An electron in a fourfold-symmetric island with 14 facets

In nm, the crystal is cut out by z ≥ 0, z ≤ 3, x + y ≤ 5, 2x + z ≤ 7 and x + y + 3z ≤ 11, with their images under x → −x, y → −y and x ↔ y. Bound the lowest eigenvalue λ of the continuum −∇² with hard walls, and the confinement energy 38.1λ/m meV for an effective mass of m = 0.13 electron masses.

Bounds are rounded outwards (lower ones down, upper ones up). Gaps, percentages and energies in meV come from the printed bounds.

facet | copies | corners | area | distance from (0, 0, 2) | copies×area/distance
z = 0 | 1 | (−7/2, −3/2, 0), (−3/2, −7/2, 0), (3/2, −7/2, 0), (7/2, −3/2, 0), (7/2, 3/2, 0), (3/2, 7/2, 0), (−3/2, 7/2, 0), (−7/2, 3/2, 0) | 41 | 2 | 41/2
z = 3 | 1 | (0, −2, 3), (2, 0, 3), (0, 2, 3), (−2, 0, 3) | 8 | 1 | 8
x + y = 5 | 4 | (7/2, 3/2, 0), (3/2, 7/2, 0), (5/2, 5/2, 2) | 2√2 | 5√2/2 | 16/5
2x + z = 7 | 4 | (7/2, −3/2, 0), (7/2, 3/2, 0), (5/2, 5/2, 2), (2, 0, 3), (5/2, −5/2, 2) | 21√5/4 | √5 | 21
x + y + 3z = 11 | 4 | (2, 0, 3), (5/2, 5/2, 2), (0, 2, 3) | √11 | 5√11/11 | 44/5

The volume is 82/3 + 8/3 + 40/3 + 35 + 20/3 = 85, and a ball of that volume has a lower level (Faber–Krahn), so λ ≥ 1.326. A trial state that is constant on scaled copies of the surface gives λ ≤ π²Σ(area/distance)/(3×volume) ≈ π²×61.500/(3×85.000), at most 2.381.

The section at height z has the area S = 41 − 6z − z² for 0 ≤ z ≤ 2 and 17 + 18z − 7z² for 2 ≤ z ≤ 3. By Faber–Krahn in the plane it costs at least V = (2.4048255…)²π/S, so the lowest level of −f″ + Vf is a lower bound. With each slab's least V, integrate −f″ + Vf = 1.71f downwards from f(3) = 0:

down to z | largest S | V ≥ | −f′/f
2.8 | 12.52 | 1.45 | 4.98
2.6 | 16.48 | 1.10 | 2.42
2.4 | 19.88 | 0.913 | 1.52
2.2 | 22.72 | 0.799 | 1.02
2 | 25.00 | 0.726 | 0.680
1.8 | 26.96 | 0.673 | 0.413
1.6 | 28.84 | 0.629 | 0.179
1.4 | 30.64 | 0.592 | −0.047
1.2 | 32.36 | 0.561 | −0.283
1 | 34.00 | 0.534 | −0.553
0.8 | 35.56 | 0.510 | −0.898
0.6 | 37.04 | 0.490 | −1.40
0.4 | 38.44 | 0.472 | −2.31
0.2 | 39.76 | 0.456 | −4.86
0 | 41.00 | 0.443 | −425

With no node, λ ≥ 1.71. Among states even under x → −x and y → −y, Liu's Crouzeix–Raviart bound (9676 faces) puts the first two levels above 1.66 and 3.56. Given the second, Lehmann–Goerisch turns each Ritz upper bound into a lower one, here with polynomials on 52 tetrahedra:

degree | functions | lower | upper | gap/upper | time
2 | 65 | 1.76 | 1.92 | 8.3% | 10 ms
3 | 223 | 1.8365 | 1.8425 | 0.33% | 30 ms
4 | 534 | 1.83926 | 1.84001 | 0.041% | 50 ms
6 | 1823 | 1.83965 | 1.83980 | 0.0082% | 0.3 s

With 1.83965 ≤ λ ≤ 1.83980, the energy is 539.158 to 539.203 meV, of which Faber–Krahn proves 72% and the slices 93%. The lowest level that is odd under x → −x lies in [2.9062, 2.9090], by the same method, so it is 312.53 to 313.41 meV higher.